Beyond T2 with three-electron density matrices: tetrafluorohydrazine (N₂F₄), (6e, 6o)

The model geometry is C2, with these bond lengths in Å: N1–F1, N2–F3 1.42; N1–F2, N2–F4 1.36; N1–N2 1.30. Angles: F1–N1–N2 118°, F2–N1–N2 110°. Dihedrals: F1–N1–N2–F3 −41°, F2–N1–N2–F3 77°. H is the Coulomb Hamiltonian of 6 electrons in the 6 natural orbitals of a ¹A CASSCF/cc-pVDZ solution, with 22 inner orbitals (11 a, 11 b) kept full. This finite model is defined by its integrals in double precision, and its lower bounds say nothing about the continuum.

Orbitals (C2 labels; main atomic weights):
1 (a): σ(N1–N2); N 2p 86%, N 2s 10%
2 (a): σ(N1–F1, N2–F3); F1/F3 2p 57%, N 2p 39%
3 (b): σ(N1–F1, N2–F3); F1/F3 2p 66%, N 2p 30%
4 (a): σ*(N1–F1, N2–F3); N 2p 38%, F1/F3 2p 38%
5 (b): mixed; N 2p 47%, F1/F3 2p 29%
6 (b): σ*(N1–N2); N 2p 70%, N 2s 19%

The determinant Φ with occupations |222000⟩ lies at −506.2991 hartree. E is H's lowest singlet eigenvalue, in millihartree (mEh) from there, and −E will be called the correlation energy. How much of the gap that the two-electron conditions leave do the four three-electron conditions close, and which of them matter?

Energy bounds are rounded outwards (lower ones down, upper ones up). The gaps and percentages that follow come from the printed numbers.

⟨H⟩ is linear in the one- and two-electron density matrices (the moments), so its minimum under conditions that every state obeys is a lower bound, here certified in interval arithmetic. The minimizing moments are called the optimum. With annihilators a, occupations n = a†a and their total N, ⟨B†B⟩ ≥ 0 for any linear combination B of monomials aa (D), a†a† (Q) or a†a (G). For aaa (T1) or a†aa (T2), the three-electron terms cancel in ⟨B†B + BB†⟩ ≥ 0. The moments are spin-invariant, and obey the sum rules ⟨X(N − 6)⟩ = ⟨XS_z⟩ = 0 for X = 1 or a†a.

Full CI (92 ¹A functions) gives a state Ψ with the leading weights |222000⟩ 0.935, |211110⟩ 0.025, |220200⟩ 0.0088, |202200⟩ 0.0071, |220020⟩ 0.0064, |022002⟩ 0.0047. Ψ proves E ≤ −109.7080 and is numerically exact, so a lower bound's gap to that is its own slack. With two-electron moments alone:
conditions | E ≥ | gap | gap over −E | seconds
DQG | −114.71 | 5.002 | 4.6% | 0.09
DQG+T1 | −110.742 | 1.034 | 0.94% | 0.2
DQG+T1+T2 | −109.8329 | 0.1249 | 0.11% | 0.7

T1 and T2 each ask only that a sum of two squares be positive. With three-electron moments as further unknowns, each square can be held positive alone: ⟨B†B⟩ ≥ 0 for B of type aaa (D3) and a†a†a† (Q3), which add up to T1, and a†aa (E3) and a†a†a (F3), which add up to T2. The sum rules, now also with X = a†a†aa, tie the 20 electron triples to the 15 pairs. The unknowns grow from 201 to 1,571, and the new conditions are matrices of these sizes, by spatial symmetry.
operators | a | b
D3, Q3, spin 1/2 | 35 | 35
D3, Q3, spin 3/2 | 10 | 10
E3, F3, spin 1/2 | 108 | 108
E3, F3, spin 3/2 | 45 | 45

Each line below adds some of them to DQG+T1+T2. An eigenvalue is the least value of a condition's mean square over B with coefficients of norm 1, and the last column has those below −10⁻⁵ of the conditions left out, at the optimum found. That optimum is uncertified. Its three-electron moments do not enter ⟨H⟩ and need not be unique, so one violated inequality can sometimes be mended at no cost, even where the whole condition cannot.
added | E ≥ | gap over −E | share of the DQG+T1+T2 gap closed | seconds | eigenvalues
D3 and Q3 | −109.8328 | 0.11% | 0.1% | 4.8 | E3 −0.00067, F3 −0.00080
E3 | −109.7196 | 0.011% | 91% | 5.9 | Q3 −0.00007, F3 −0.00010
F3 | −109.7213 | 0.012% | 89% | 5.8 | D3 −0.00011, E3 −0.00015
E3 and F3 | −109.7097 | 0.0015% | 99% | 7.6 | –
all four | −109.7096 | 0.0015% | 99% | 8.1 | –

With D3 and Q3, the optimum violates F3, for example on orbitals 1 [σ(N1–N2)], 3 [σ(N1–F1, N2–F3)], 4 [σ*(N1–F1, N2–F3)] and 6 [σ*(N1–N2)]. Take B₁ = a†₁↑a†₄↑a₆↓ and B₂ = a†₁↑a†₃↑a₁↓.
rounded mean of | Ψ | optimum
B₁†B₁ = (1−n₁↑)(1−n₄↑)n₆↓ = n₆↓ − n₁↑n₆↓ − n₄↑n₆↓ + n₁↑n₄↑n₆↓ | 0.006680 | 0.006798
B₂†B₂ = (1−n₁↑)n₁↓(1−n₃↑) | 0.000075 | −0.000004
B₁†B₂ = (1−n₁↑)a†₃↑a†₆↓a₄↑a₁↓ | −0.000425 | −0.000424
The last column's −0.000004 for B₂ is already impossible, and the cross term makes it worse. For B = B₁ + 10B₂, ⟨B†B⟩ = 0.006798 − 100×0.000004 − 20×0.000424 = −0.002082, against 0.005680 in Ψ. T2 lets this pass, because the optimum's ⟨BB†⟩ is about 0.13, which makes up for it. Imposing this 2×2 block alone gains next to nothing.

The optima can be compared with Ψ. In this selection, n with no arrow counts both spins, and S is an orbital's spin.
rounded mean of | Ψ | all four | DQG+T1+T2 | DQG
n₁ | 1.979 | 1.979 | 1.979 | 1.976
n₂ | 1.948 | 1.948 | 1.948 | 1.948
n₃ | 1.941 | 1.941 | 1.941 | 1.938
n₄ | 0.060 | 0.060 | 0.060 | 0.063
n₅ | 0.054 | 0.054 | 0.054 | 0.054
n₆ | 0.018 | 0.018 | 0.018 | 0.021
a†₄↑a†₄↓a₃↓a₃↑ | −0.093 | −0.093 | −0.093 | −0.108
a†₄↑a†₄↓a₂↓a₂↑ | −0.084 | −0.084 | −0.084 | −0.082
a†₅↑a†₅↓a₃↓a₃↑ | −0.080 | −0.080 | −0.080 | −0.084
S₂·S₃ | −0.019 | −0.019 | −0.019 | −0.017
S₄·S₅ | −0.018 | −0.018 | −0.018 | −0.015

So −109.7096 ≤ E ≤ −109.7080. The three-electron conditions divide the gap by about 0.1249/0.0016 = 78, for 12 times the run time.